The scattering length of the tail 1/r^(7/2) outside a hard core in the s wave, bounded by its Born series

In the continuum in three dimensions, H = −∇² + g v(r) (ħ = 1, mass ½), with v(r) = 1/r^(7/2) outside a hard core at r = 1, where the wavefunction vanishes. At zero energy and ℓ = 0 the radial function R approaches 1 − a/r. How tightly do N Born terms confine a at g = −3.8 and g = 10, and what changes with v divided by r²?

Bounds are rounded outwards (lower ones down, upper ones up), as is the limit on the eigenvalues x, but coefficients in formulas go to the nearest. Percentages, except shares of μ, come from the printed numbers.

Expand r R = Σ(−g)ⁿfₙ from the free solution f₀ = r − 1. Later orders are bounded and solve −fₙ₊₁″ = v fₙ with fₙ₊₁(1) = 0. Then a = 1 + m₀g − m₁g² + m₂g³ − …, with mₙ = fₙ₊₁(∞).

v f₀ = 1/r^(5/2) − 1/r^(7/2)
f₁ = 16/15 − 4/(3√r) + 4/(15r^(3/2))
m₀ = 16/15 ≈ 1.066667
v f₁ = 16/(15r^(7/2)) − 4/(3r⁴) + 4/(15r⁵)
f₂ = 19/225 − 64/(225r^(3/2)) + 2/(9r²) − 1/(45r³)
m₁ = 19/225 ≈ 0.08444444
v f₂ = 19/(225r^(7/2)) − 64/(225r⁵) + 2/(9r^(11/2)) − 1/(45r^(13/2))
f₃ = 9376/779625 − 76/(3375r^(3/2)) + 16/(675r³) − 8/(567r^(7/2)) + 4/(4455r^(9/2))
m₂ = 9376/779625 ≈ 0.01202629
v f₃ = 9376/(779625r^(7/2)) − 76/(3375r⁵) + 16/(675r^(13/2)) − 8/(567r⁷) + 4/(4455r⁸)
f₄ = 21509/11694375 − 37504/(11694375r^(3/2)) + 19/(10125r³) − 64/(66825r^(9/2)) + 4/(8505r⁵) − 2/(93555r⁶)
m₃ = 21509/11694375 ≈ 0.001839260
m₄ ≈ 0.0002855474, m₅ ≈ 0.00004449375, m₆ ≈ 6.939472×10⁻⁶

These are moments of a positive measure μ on the eigenvalues x of the Birman–Schwinger kernel K = √v (−∇²)⁻¹ √v, and a − 1 = ∫ g dμ/(1 + gx). Here Tr K = 4/15 ≈ 0.26667 and Tr K² = 2/75 ≈ 0.026667, which exceeds each x², so 0 < x < 1/6.1. For g > −6.1, Jensen's inequality for dμ shows that 1 + (16g/15)/(1 + 19g/240) is below a for repulsion and above it for attraction. For x dμ it gives a ≤ 1 + 16g/15 − (19g²/225)/(1 + 9376g/65835). For (1 − 6.1x)dμ, whose mean is (m₁ − 6.1m₂)/(m₀ − 6.1m₁) = 86414/4300065, it gives a ≥ 1 + 0.628615g/(1 + 86414g/4300065) + 0.438052g/(1 + 10g/61). With m₀m₂ − m₁² = 533/93555, m₀m₃ − m₁m₂ = 1328/1403325 and m₁m₃ − m₂² = 51949/4862521125, the two-point Gauss rule sharpens the first formula to 1 + (16g/15 + 3707g²/39975)/(1 + 1328g/7995 + 0.00187523g²). Decimals are shown rounded, while these formulas, the Born sums and the bounds use unrounded ones. The tables use such rules for N moments, fixing nodes at the ends of the range as needed (Radau, Lobatto), and gaps are relative to a − 1 as found by direct integration.

At g = −3.8 the sector has no bound state, since 3.8 < 6.1:
N | Born sum | lower | upper | gap
1 | −3.053 | −9.76 | −3.05 | 98%
2 | −4.273 | −6.29 | −4.79 | 22%
3 | −4.933 | −6.01 | −5.71 | 4.4%
4 | −5.316 | −5.922 | −5.856 | 0.96%
5 | −5.542 | −5.885 | −5.87062 | 0.21%
6 | −5.676 | −5.87234 | −5.871326 | 0.015%
7 | −5.756 | −5.871400 | −5.87135529 | 0.00065%
Direct integration (uncertified) gives −5.87135607, so the four-term sum misses by 8.1% and the Gauss rule by 0.22%.

At g = 10 the series diverges, its radius being below m₁/m₂ ≈ 7.022:
N | Born sum | lower | upper | gap
1 | 11.67 | 5.04 | 11.67 | 94%
2 | 3.222 | 6.95 | 8.47 | 22%
3 | 15.25 | 7.89 | 8.19 | 4.3%
4 | −3.144 | 8.000 | 8.069 | 0.98%
5 | 25.41 | 8.013 | 8.0273 | 0.20%
6 | −19.08 | 8.02485 | 8.0263 | 0.021%
7 | 50.31 | 8.02494 | 8.025057 | 0.0017%
Direct integration (uncertified) gives 8.025046, so the upper bound has 64% of the slack at N = 4.

With v divided by r²:
v f₀ = 1/r^(9/2) − 1/r^(11/2)
f₁ = 16/315 − 4/(35r^(5/2)) + 4/(63r^(7/2))
m₀ = 16/315 ≈ 0.05079365
v f₁ = 16/(315r^(11/2)) − 4/(35r⁸) + 4/(63r⁹)
f₂ = 13/7938 − 64/(19845r^(7/2)) + 2/(735r⁶) − 1/(882r⁷)
m₁ = 13/7938 ≈ 0.001637692
v f₂ = 13/(7938r^(11/2)) − 64/(19845r⁹) + 2/(735r^(23/2)) − 1/(882r^(25/2))
f₃ = 7024/109270539 − 26/(250047r^(7/2)) + 8/(138915r⁷) − 8/(293265r^(19/2)) + 2/(213003r^(21/2))
m₂ = 7024/109270539 ≈ 0.00006428082
m₃ ≈ 2.596284×10⁻⁶
Now Tr K = 4/63 ≈ 0.063492 and Tr K² = 1/567 ≈ 0.0017637, so 0 < x < 1/23. For g > −23, 1 + 0.0182063g/(1 + 7565g/623637) + 0.0325874g/(1 + g/23) ≤ a ≤ 1 + 16g/315 − (13g²/7938)/(1 + 14048g/357903). At g = −3.8 that is 0.779132 ≤ a ≤ 0.779191, around the integrated 0.77916845, a gap of 0.027% instead of 4.4%. The Gauss rule 1 + (16g/315 + 0.000679958g²)/(1 + 0.0456287g + 0.000205636g²) gives a ≤ 0.77916869. Numerically, the largest x is 1/24.58 instead of 1/6.410, and its share of μ 76% instead of 45%.